An acceptor in a spherical valence band under uniaxial strain

The Luttinger parameters are γ₁ = 1 and γ₂ = γ₃ = 0.2. With spin-3/2 matrices J, in effective atomic units, H = 0.75p² − 0.2(p·J)² − 0.25J_z² − 1/r. Enclose E, the lowest level with F_z = L_z + J_z = 3/2 and odd parity, in the 3D continuum.

Bounds are rounded outwards (lower ones down, upper ones up). Gaps and percentages come from the printed numbers.

The bands' inverse masses are 0.6 and 1.4. At p = 0 the states J_z = 3/2, 1/2, −1/2, −3/2 have energies −0.5625, −0.0625, −0.0625 and −0.5625, so the lowest edge is E₀ = −0.5625. The kinetic energy is ½p·Gp for a 12×12 matrix G, whose symmetric choice has eigenvalues 0.2 (×4), 1.2 (×6) and 2 (×2). The momenta commute, so 0.4iε_abc J_c can be added to G_ab for free, which makes them 0.6 (×10) and 3 (×2).

The kinetic energy is at least 0.3p², and the sector's lowest Coulomb level has n = 2, so E ≥ −1/(2·0.6·2²) − 0.5625 ≥ −0.7709. From above, the trial function r e^(−λr) with nℓ, m, spin = 2p, 0, 3/2 has ⟨H⟩ = 0.42λ² − 0.5λ − 0.5625, and λ = 0.6 gives E ≤ −0.7113.

To prove E ≥ ε, show that H − ε has no negative eigenvalue. For a share t of the kinetic energy, write H − ε = [t(p² + λ²)/2 − 1/r] + W. The bracket is diagonal in the Sturmians, which are Coulomb functions with the common exponent λ and ⟨1/r⟩ = 1. Its entries are tλn − 1, with n = radial nodes + ℓ + 1, so only the first few are negative. W is a sum of squares ‖Xψ‖². Projecting each Xψ on a few Sturmians can only lower it, and leaves a finite matrix (Bazley–Fox).

Now every square is projected on n ≤ N + 1 and ℓ ≤ max ℓ + 1. The upper bound is Rayleigh–Ritz's on n ≤ N, with its own λ, and both are checked in interval arithmetic.
N | max ℓ | functions | λ | t | lower | upper | gap/binding | seconds, given λ
2 | 1 | 2 | 0.75 | 0.59 | −0.738 | −0.713 | 0.15 | 0.1
3 | 2 | 4 | 0.75 | 0.59 | −0.7287 | −0.715 | 0.084 | 0.09
4 | 3 | 10 | 0.75 | 0.58 | −0.72695 | −0.7248 | 0.013 | 0.1
6 | 5 | 26 | 0.75 | 0.58 | −0.72638 | −0.726219 | 9.8e-4 | 0.1
8 | 6 | 46 | 0.75 | 0.58 | −0.726307 | −0.7262691 | 2.3e-4 | 0.1
11 | 7 | 92 | 0.75 | 0.58 | −0.7262850 | −0.72627695 | 4.9e-5 | 0.1
15 | 8 | 148 | 0.75 | 0.58 | −0.7262797 | −0.72627767 | 1.2e-5 | 0.2
21 | 9 | 280 | 0.75 | 0.58 | −0.72627818 | −0.726277763 | 2.5e-6 | 0.4
29 | 11 | 496 | 0.75 | 0.58 | −0.726277862 | −0.726277771 | 5.6e-7 | 0.9
The binding energy obeys 0.163777771 ≤ E₀ − E ≤ 0.163777862, and relative gaps use its lower end. The earlier lower bound falls short of the best upper one by 27% (heaviest mass).

At N = 15 and ε = −0.7262797, W = ½p·(G − 0.58)p + diag(0.0006547, 0.5006547, 0.5006547, 0.0006547).

Keeping only the lowest angular momenta, at N = 15 and the same λ, with t searched afresh:
max ℓ | its weight in ψ at N = 29 (uncertified) | lower | upper
1 | 0.9720 | −0.7349 | −0.715
3 | 0.0277 | −0.726351 | −0.72616
5 | 2.4e-4 | −0.7262801 | −0.72627695

The best Ritz function's moments (uncertified), with the first trial's in brackets, are ⟨1/r⟩ ≈ 0.340 (0.300), ⟨r⟩ ≈ 3.73 (4.17), ⟨p²⟩ ≈ 0.481 (0.360), ⟨J_z⟩ ≈ 1.49 (1.50) and ⟨J_z²⟩ ≈ 2.23 (2.25).

Varying the coefficient of J_z²:
coefficient of J_z² | E₀ | binding at least | at most
0 | 0 | 0.19691 | 0.19692
−0.125 | −9/32 | 0.16863 | 0.16864
−0.25 | −0.5625 | 0.16377 | 0.16378
−0.5 | −1.125 | 0.16020 | 0.16021
−1 | −2.25 | 0.15782 | 0.15784

The sector's lowest level of H + gJ_z² is concave in g, and its slope is the mean ⟨J_z²⟩. So the chords between lower bounds at ±g and E ≤ −0.726277771 enclose that mean.
g | lower at g | lower at −g | mean ≥ | ≤
0.07 | −0.570924198 | −0.882357466 | 2.219 | 2.230
0.007 | −0.710701915 | −0.741860721 | 2.2251 | 2.2262
0.0008 | −0.724497395 | −0.728058419 | 2.22547 | 2.22581